A ground-state bootstrap for a spin-½ chain with XIZ, XXX and X terms

Each site n ∈ ℤ has a spin ½, with Pauli matrices Xₙ, Yₙ, Zₙ, and

H = Σₙ [−XₙZₙ₊₂ + 0.75 XₙXₙ₊₁Xₙ₊₂ + 0.5 Xₙ].

Without a trial state, bound ⟨XₙXₙ₊₂⟩ and the energy per site, e, in every translation-invariant ground state.

Bounds are rounded outwards (lower ones down, upper ones up). Widths and percentages come from the printed bounds.

A ground state is stationary and no local operator A can lower its energy, so ⟨[H, A]⟩ = 0 and ⟨A†[H, A]⟩ ≥ 0. Here

[H, Xₙ] = 2i(−Xₙ₋₂Yₙ),
[H, Yₙ] = 2i(0.5Zₙ + Xₙ₋₂Xₙ − ZₙZₙ₊₂ + 0.75Xₙ₋₂Xₙ₋₁Zₙ + 0.75Xₙ₋₁ZₙXₙ₊₁ + 0.75ZₙXₙ₊₁Xₙ₊₂),
[H, Zₙ] = 2i(−0.5Yₙ + YₙZₙ₊₂ − 0.75Xₙ₋₂Xₙ₋₁Yₙ − 0.75Xₙ₋₁YₙXₙ₊₁ − 0.75YₙXₙ₊₁Xₙ₊₂).

A semidefinite program over locally translation-invariant density matrices on four spins gives only ⟨XₙXₙ₊₂⟩ ≥ −1. Each line adds one equation, or the real part of one inequality, rescaled and with its strings translated to the origin. It was picked for its gain and brevity, from up to 12 violated ones tried at that step. Its value at the previous optimum and the program's new bound follow.
- A = Z₁Y₂ − iZ₁Z₂: ⟨4X₁ − 4Z₁ + 5X₁X₂ − 10X₁Z₃ + 6X₁X₂X₃ − 4X₁X₂Z₃ + 3X₁X₂X₃X₄⟩ ≤ −2 (was 3.00), and now ⟨XₙXₙ₊₂⟩ ≥ −0.913.
- A = Y₁: ⟨2Z₁ + 4X₁X₃ − 4Z₁Z₃ + 3X₁X₂Z₃ + 3X₁Z₂X₃ + 3Z₁X₂X₃⟩ = 0 (was −7.42), and now ⟨XₙXₙ₊₂⟩ ≥ −0.899.
- A = X₁ − Z₁: ⟨2X₁ + 2Z₁ − 4X₁X₃ − 8X₁Z₃ − 4Z₁Z₃ + 9X₁X₂X₃ + 3X₁X₂Z₃ + 3X₁Z₂X₃ + 3Z₁X₂X₃⟩ ≤ 0 (was 3.69), and now ⟨XₙXₙ₊₂⟩ ≥ −0.746.
- A = Y₁X₂: ⟨3X₁Z₂ + 2Z₁X₂ + 3Z₁X₃ − 4X₁Y₂Y₃ − 4Z₁X₂Z₃ + 4X₁X₃X₄ + 3X₁X₂Z₃X₄⟩ = 0 (was −1.74), and now ⟨XₙXₙ₊₂⟩ ≥ −0.719.

Starting afresh from ⟨XₙXₙ₊₂⟩ ≤ 1:
- A = Y₁: ⟨2Z₁ + 4X₁X₃ − 4Z₁Z₃ + 3X₁X₂Z₃ + 3X₁Z₂X₃ + 3Z₁X₂X₃⟩ = 0 (was 4.00), and still ⟨XₙXₙ₊₂⟩ ≤ 1.
- A = Y₁ − 2iZ₁ − iZ₁X₂: ⟨14X₁ − 8Z₁ + 22X₁X₂ − 4X₁Z₂ + 12X₁X₃ − 16X₁Z₃ + 27X₁X₂X₃ − 8X₁X₂Z₃ + 3X₁X₂X₄ + 6X₁X₂X₃X₄⟩ ≤ −4 (was 18.01), and now ⟨XₙXₙ₊₂⟩ ≤ 0.977.
- A = 3X₁ + Z₁: ⟨2X₁ − 6Z₁ + 12X₁X₃ − 40X₁Z₃ + 12Z₁Z₃ + 9X₁X₂X₃ − 9X₁X₂Z₃ − 9X₁Z₂X₃ − 9Z₁X₂X₃⟩ ≤ 0 (was 13.78), and now ⟨XₙXₙ₊₂⟩ ≤ 0.901.
- A = Y₁X₂: ⟨3X₁Z₂ + 2Z₁X₂ + 3Z₁X₃ − 4X₁Y₂Y₃ − 4Z₁X₂Z₃ + 4X₁X₃X₄ + 3X₁X₂Z₃X₄⟩ = 0 (was 0.24), and now ⟨XₙXₙ₊₂⟩ ≤ 0.897.

Starting afresh from e ≤ 1.451:
- A = 2Y₂ − iZ₂ − iX₁Z₂: ⟨22X₁ − 8Z₁ + 17X₁X₂ + 9X₁X₃ − 22X₁Z₃ − 8X₁Z₄ + 27X₁X₂X₃ − 4X₁X₂Z₄ + 6X₁X₃X₄ + 3X₁X₂X₃X₄⟩ ≤ −4 (was 83.85), and now e ≤ 0.518.
- A = Y₁X₂ − 2Z₁Y₂: ⟨18X₁ + 8Z₁ − 16X₁X₂ − 16Z₁Z₂ − 60X₁Z₃ + 33X₁X₂X₃ + 12X₁X₂Z₄⟩ ≤ 0 (was 44.79), and now e ≤ 0.179.
- A = Y₁ + iZ₁Z₂: ⟨6X₁ − 4Z₁ + 8Z₁Z₂ − 16X₁Z₃ + 15X₁X₂X₃ − 6X₁X₂Z₄⟩ ≤ 0 (was 8.23), and now e ≤ 0.094.

The state may be averaged over complex conjugation and over the Pauli strings that commute with H, which settles many equations. With the remaining ones that fit the window (for single strings A within it), and the inequalities of all A on k adjacent spins, the bounds are as follows. Widths are those of e, relative to the estimate |e| ≈ 1.42521 from the trial state below.

spins | k | equations | ⟨XₙXₙ₊₂⟩ | e | width / |e| | time
3 | 1 | 1 | −0.758 to 0.901 | −1.479 to 0.001 | 104% | 0.04 s
4 | 2 | 5 | −0.580 to 0.893 | −1.451 to 0.001 | 102% | 0.08 s
5 | 3 | 22 | −0.373 to 0.876 | −1.42612 to −0.596 | 58% | 1 s
6 | 3 | 92 | −0.346 to 0.873 | −1.426 to −0.605 | 58% | 28 s

A matrix-product state of bond dimension 16 has ⟨XₙXₙ₊₂⟩ = 0.8718 and proves e ≤ −1.42521. On five spins:

conditions | ⟨XₙXₙ₊₂⟩
equations only | −0.721 to 0.882
equations, k = 1 | −0.580 to 0.877
equations, k = 2 | −0.527 to 0.877
equations, k = 3 | −0.373 to 0.876
e ≤ −1.42521 only | 0.846 to 0.888
equations, k = 3, e ≤ −1.42521 | 0.8656 to 0.8723

The interval from commutators, of width 1.249, is 30 times wider than the one from the trial energy, of width 0.042. On five spins positivity alone gives e ≥ −1.42612, and commutators add nothing to these digits. Without a trial state, the best bounds are −0.346 ≤ ⟨XₙXₙ₊₂⟩ ≤ 0.873 and −1.426 ≤ e ≤ −0.605. They come from the first table's row for six spins. The programs' certificates are not printed.